Temple and Lehmann bounds for a potential that changes its power in the s wave

In the continuum in three dimensions, H = −∇² + V(r) (ħ = 1, mass ½), with V(r) = 30r²/(1 + r). Bound the lowest level E with ℓ = 0, using N-term polynomials in r times r e^(−2.5r) or in r² times r e^(−1.75r²) as reduced radial functions. Errors are relative to the kinetic energy.

Bounds are rounded outwards (lower ones down, upper ones up), and Temple's parameter ρ is rounded down. Errors and the gap come from the printed numbers.

Temple's bound, E ≥ ⟨H⟩ − σ²/(ρ − ⟨H⟩) with σ² = ⟨H²⟩ − ⟨H⟩², follows from (H − E)(H − ρ) ≥ 0. It needs a ρ above ⟨H⟩ and no higher than the rest of this sector's spectrum. Interval arithmetic shows V ≥ 59.233 − 0.00288684/sinh²(0.54r) − 58.725324 sech²(0.54r). That Pöschl–Teller potential, a constant plus α²s(s − 1)/sinh²(αr) − α²b(b + 1) sech²(αr) with α = 0.54, s = 0.99 and b = 13.7, adds −α²(b − s − 2n)² to that constant for n nodes. It therefore has its second level at 59.233 − (0.54·10.71)² ≈ 25.79, so take ρ = 25.7. For reference, node counting gives 12.49975362 < E < 12.49975363, with a kinetic energy near 5.52. The tables give the N-term Ritz upper bound, that state's variance and Temple bound, and Lehmann's lower bound. Brackets give errors from the middle of the node count's interval.

For u = r e^(−2.5r), Hu/u = 5/r − 6.25 + 30r²/(1 + r). ⟨1/r⟩ = 5/2 = 2.5 and ⟨r²/(1 + r)⟩ ≈ 0.251386, so ⟨H⟩ ≈ 13.7916. The square is 25/r² − 62.5/r + 39.0625 + 300r/(1 + r) − 375r²/(1 + r) + 900r⁴/(1 + r)², so ⟨H²⟩ ≈ 312.500 − 156.250 + 39.063 + 104.584 − 94.270 + 103.278 ≈ 308.91 and σ² ≈ 118.70. Temple subtracts 118.70/11.908 ≈ 9.968.
With u normalized and ru added, the matrices of 1, H and H² are S ≈ [[1, 0.6], [0.6, 0.48]], H ≈ [[13.7916, 8.10842], [8.10842, 8.54158]] and G ≈ [[308.905, 90.3831], [90.3831, 200.666]]. From the unrounded entries, Ritz's equation is λ² − 45.2620λ + 433.795 ≈ 0. Lehmann's bound, the best Temple bound in the span, is the root below ρ of det(G − ρH − λ(H − ρS)), here λ² − 160.543λ + 1579.26 ≈ 0.
N | Ritz | its σ² | its Temple bound | Lehmann
1 | 13.80 (24%) | 118.7 | 3.82 (157%) | 3.82 (157%)
2 | 13.78 (23%) | 105.2 | 4.95 (137%) | 10.52 (36%)
3 | 12.803 (5.5%) | 12.05 | 11.86 (12%) | 12.25 (4.5%)
4 | 12.552 (0.95%) | 11.95 | 11.64 (16%) | 12.30 (3.6%)
6 | 12.524 (0.44%) | 3.71 | 12.24 (4.7%) | 12.473 (0.48%)
8 | 12.5010 (0.023%) | 0.688 | 12.448 (0.94%) | 12.4910 (0.16%)
At N = 8 (1.4 s), the Ritz state's innermost 1% of probability carries 85% of σ², and its outermost 1% carries 4%.

For u = r e^(−1.75r²), Hu/u = 10.5 − 12.25r² + 30r²/(1 + r). ⟨r²⟩ = 3/7 ≈ 0.428571429 and ⟨r²/(1 + r)⟩ ≈ 0.242510117, so ⟨H⟩ ≈ 12.5253035. The square is 110.25 − 257.25r² + 150.0625r⁴ + 630r²/(1 + r) − 735r⁴/(1 + r) + 900r⁴/(1 + r)², so ⟨H²⟩ ≈ 110.25000 − 110.25000 + 45.93750 + 152.78137 − 116.56543 + 75.29192 ≈ 157.44536 and σ² ≈ 0.56213. Temple subtracts 0.56213/13.175 ≈ 0.04267.
Adding r²u gives S ≈ [[1, 0.428571], [0.428571, 0.306122]], H ≈ [[12.5253, 5.50777], [5.50777, 5.6152]] and G ≈ [[157.445, 72.9462], [72.9462, 117.164]]. From the unrounded entries, Ritz's equation is λ² − 38.61628λ + 326.6378 ≈ 0. Lehmann's is λ² − 42.30991λ + 372.3499 ≈ 0.
N | Ritz | its σ² | its Temple bound | Lehmann
1 | 12.5254 (0.46%) | 0.562 | 12.482 (0.32%) | 12.482 (0.32%)
2 | 12.5136 (0.25%) | 0.391 | 12.483 (0.30%) | 12.484 (0.29%)
3 | 12.50082 (0.019%) | 0.0494 | 12.4970 (0.050%) | 12.4976 (0.039%)
4 | 12.50006 (0.0056%) | 0.0177 | 12.4987 (0.019%) | 12.4987 (0.019%)
6 | 12.4997796 (0.00047%) | 0.002373 | 12.49959 (0.0030%) | 12.49960 (0.0028%)
8 | 12.4997582 (0.000083%) | 0.000567 | 12.499715 (0.00070%) | 12.499715 (0.00070%)
At N = 8 (1.6 s), the Ritz state's innermost 1% of probability carries 21% of σ², and its outermost 1% carries 17%. The node count's ρ = 26 would take Lehmann's bound to 12.499716 (0.00068%).

With ρ = 25.7, the tables give at best 12.499715 ≤ E ≤ 12.4997582, a gap of 0.00078%.